Ground-state phase diagram of the hard-core lattice gas on the 1/5-depleted square lattice

The infinite 1/5-depleted square lattice consists of the integer points (x, y) with x + 2y not divisible by 5, with metric R² = x² + y². Each site has an occupation n = 0 or 1, and H = Σ V nᵢnⱼ − Σ μ nᵢ, counting each pair once, with couplings labelled by symmetry class. No two particles may form a pair of class 1, 1′, 2 or 2′.

class | R² | example | pairs per site
1 | 1 | (1,0) to (2,0) | 1
1′ | 1 | (0,1) to (1,1) | 1/2
2 | 2 | (1,0) to (0,1), ends share no class-1 neighbours | 1
2′ | 2 | (1,0) to (2,1), ends share 2 class-1 neighbours | 1/2
3 | 4 | (1,0) to (3,0), a site at its midpoint | 1
3′ | 4 | (−1,0) to (1,0), no site at its midpoint | 1/2
4′ | 5 | (1,0) to (−1,1) | 1

Bound the ground-state energy per site, E₀, for all real V₃, V₃′, V₄′ and μ.

With spatial averages θ = ⟨n⟩ and P = ⟨nᵢnⱼ⟩, the energy per site is E = −μθ + V₃P₃ + (1/2)V₃′P₃′ + V₄′P₄′. An inequality that holds in every state of a small cluster can be averaged over all the cluster's symmetry images. That makes it a linear constraint on these moments in any configuration, periodic or not. Below, a, b, c, … are the values on a cluster's sites, in order, and brackets give the classes of their pairs.

On the right triangle a (0,1), b (2,1), c (0,2) [ac excluded; ab in class 3; bc in 4′], the integer N = a−b+c has ⟨N⟩ = θ and ⟨N²⟩ = 3θ − 2P₃ − 2P₄′, so N(N−1) ≥ 0 gives L₁ = θ − P₃ − P₄′ ≥ 0.
On the right triangle a (0,−1), b (0,1), c (1,1) [bc excluded; ab in 3′; ac in 4′], (b+c−a)(b+c−a−1) ≥ 0 gives L₂ = θ − P₃′ − P₄′ ≥ 0.
On the square a (1,0), b (2,0), c (1,1), d (2,1) [all pairs excluded], only one particle fits, so L₃ = 1 − 4θ ≥ 0.
On (0,1), (1,1), (0,3) [ab excluded; ac in 3; bc in a further class 4, with R² = 5], (a+b−c)(a+b−c−1) ≥ 0 gives θ − P₃ − P₄ ≥ 0. On a (0,−1), b (−1,0), c (1,0), d (0,1), e (1,1) [ab, ac, bd, cd, ce, de excluded; ad, bc in 3′; be in 4; ae in 4′], N = a+b+c+d+e has ⟨N⟩ = 5θ and ⟨N²⟩ = 5θ + 4P₃′ + 2P₄′ + 2P₄, so (N−1)(N−2) ≥ 0 gives 1 − 5θ + 2P₃′ + P₄′ + P₄ ≥ 0. Adding these two cancels P₄ and leaves L₄ = 1 − 4θ − P₃ + 2P₃′ + P₄′ ≥ 0.
On a (0,−1), b (1,−1), c (−1,0), d (1,0), e (2,0), f (0,1), g (1,1), k (2,1), add these lines, whose means follow the arrows:
  −(a + b + c + e + f + g + k) − 2d → −9θ
  fk → P₃
  af + cd → 2P₃′
  bc → P₄′
Over 28 allowed states the least sum is −2, so L₅ = 2 − 9θ + P₃ + 2P₃′ + P₄′ ≥ 0.
On the sites of L₅, add:
  −(a + b + c + f) − 2(e + k) − 3(d + g) → −14θ
  2fk + bg → 3P₃
  af + cd → 2P₃′
  ag + bc → 2P₄′
  cg − bf → 0, in class 4
Over 28 allowed states the least sum is −3, so L₆ = 3 − 14θ + 3P₃ + 2P₃′ + 2P₄′ ≥ 0.
On a (1,−2), b (−1,−1), c (0,−1), d (1,−1), e (−2,0), f (−1,0), g (1,0), k (2,0), l (3,0), m (−1,1), o (0,1), p (1,1), r (2,1), s (−2,2), t (−1,2), u (0,2), v (2,2), w (3,2), β (0,3), γ (1,3), ζ (2,3), η (0,4), add:
  −(b + e + w + ζ) − 2(c + γ) − 3(f + v) − 4(k + t) − 6(g + m + r + u) − 9(o + p) → −64θ
  2(ft + kv) + ag + bm + gl + mp + or + rζ + su + uη − (bd + βζ) → 10P₃
  3(co + pγ) + 2(fg + uv) → 10P₃′
  2(bo + pζ) + cp + et + gm + kw + oγ + ru → 10P₄′
  bg + cm + rγ + uζ − (dl + fs + lv + sβ) → 0, in class 4
  lp + os − (ab + ζη) → 0, in a further class 4″, with R² = 5
  eo + pw − (ck + tγ) → 0, in a further class 4‴, with R² = 5
  bp + oζ − (al + sη) → 0, in a further class 5′, with R² = 8
Over 5,709 allowed states the least sum is −14, so L₇ = 7 − 32θ + 5P₃ + 5P₃′ + 5P₄′ ≥ 0.
On a cluster of 24 sites, optimized weights (not listed), checked on all 8,777 allowed states, give L₈ = 19 − 86θ + 11P₃ + 14P₃′ + 17P₄′ ≥ 0.

These, with the obvious P₃ ≥ 0, P₃′ ≥ 0 and P₄′ ≥ 0, enclose a polytope with 13 vertices. As E is linear, its least value at a vertex bounds E₀ from below.

vertex | k with Lₖ = 0 | θ | P₃ | P₃′ | P₄′ | E
I | 1, 2, 3, 5, 6 | 1/4 | 0 | 0 | 1/4 | (V₄′ − μ)/4
II | 1, 2 | 0 | 0 | 0 | 0 | 0
III | 1, 3, 4, 5 | 1/4 | 1/8 | 0 | 1/8 | (V₃ + V₄′ − 2μ)/8
IV | 2, 3, 6 | 1/4 | 0 | 1/4 | 0 | (V₃′ − 2μ)/8
V | 1, 2, 3 | 1/4 | 1/4 | 1/4 | 0 | (2V₃ + V₃′ − 2μ)/8
VI | 1, 3, 4 | 1/4 | 1/4 | 1/8 | 0 | (4V₃ + V₃′ − 4μ)/16
VII | 1, 4 | 1/5 | 1/5 | 0 | 0 | (V₃ − μ)/5
VIII | 6 | 3/14 | 0 | 0 | 0 | −3μ/14
IX | 3, 6, 7, 8 | 1/4 | 1/10 | 1/10 | 0 | (2V₃ + V₃′ − 5μ)/20
X | 4, 5, 6, 7, 8 | 3/13 | 1/13 | 0 | 0 | (V₃ − 3μ)/13
XI | 3, 4, 8 | 1/4 | 5/36 | 5/72 | 0 | (20V₃ + 5V₃′ − 36μ)/144
XII | 3, 4, 5, 7, 8 | 1/4 | 1/8 | 1/20 | 1/40 | (5V₃ + V₃′ + V₄′ − 10μ)/40
XIII | 3, 5, 6, 7 | 1/4 | 1/10 | 1/20 | 1/20 | (4V₃ + V₃′ + 2V₄′ − 10μ)/40

Periodic structures realize these:
I: particles only where 2x − y ≡ 1 mod 5 (4-site cell).
II: the empty lattice.
III: particles only where 2x − y ≡ 1, 7 mod 10 (8-site cell).
IV: particles only where 2x − y ≡ 2, 8 mod 10 (8-site cell).
V: particles only at (0,−1), (0,1), (2,1), (0,3), with periods (4,−2), (2,4) (16-site cell).
VI: particles only where 4x + 3y ≡ 1, 7, 13, 19 mod 20 (16-site cell).
VII: particles only where 4x + 3y ≡ 1, 7, 18, 24 mod 25 (20-site cell).
VIII: particles only where 4x + 3y ≡ 1, 3, 12, 14, 24, 26 mod 35 (28-site cell).
IX: particles only where 12x − y ≡ 1, 3, 7, 21, 24, 26, 29, 43, 47, 49 mod 50 (40-site cell).
X: particles only at (−1,−3), (5,−2), (1,−1), (3,0), (6,0), (−3,1), (0,1), (2,2), (−2,3), (0,4), (4,4), (2,5), with periods (8,1), (−1,8) (52-site cell).

No structure was found for XI, XII or XIII, so the bounds do not meet everywhere. At μ = 59, V₃ = 9, V₃′ = 18, V₄′ = 8, for example, XIII and IX give −13 ≤ E₀ ≤ −259/20, a gap of 0.39% of the range of the realized vertices' energies, −259/20 to 0. A realized vertex is a ground state wherever no adjacent vertex (in brackets) is lower, for example:
VIII: 7V₄′ ≥ μ (I), μ ≥ 0 (II), 7V₃′ ≥ 2μ (IV), 14V₃ ≥ 3μ (X).
IX: 3V₃′ ≥ 4V₃ (IV), 5μ ≥ 6V₃ + 13V₃′ (X), 28V₃ ≥ 11V₃′ (XI), V₃ + V₄′ ≥ V₃′ (XII), 2V₄′ ≥ V₃′ (XIII).
X: 13V₄′ ≥ 4V₃ + μ (I), 5V₃ + 13V₄′ ≥ 2μ (III), 4V₃ + μ ≥ 0 (VII), 3μ ≥ 14V₃ (VIII), 6V₃ + 13V₃′ ≥ 5μ (IX), 116V₃ + 65V₃′ ≥ 36μ (XI), 25V₃ + 13V₃′ + 13V₄′ ≥ 10μ (XII), 12V₃ + 13V₃′ + 26V₄′ ≥ 10μ (XIII).

The last table starts from the box in which each moment has its own range, and admits the Lₖ by cluster size. It counts the region's vertices and those that a structure realizes. The searches whose results were kept took 0.8 s.

inequalities | vertices | realized | relative volume
none | 16 | 1 | 3310
up to 3 sites | 6 | 1 | 276
up to 4 sites | 6 | 4 | 1.08
up to 5 sites | 8 | 7 | 1.05
up to 8 sites | 10 | 9 | 1.0001
up to 22 sites | 13 | 10 | 1.00002
up to 24 sites | 13 | 10 | 1.00000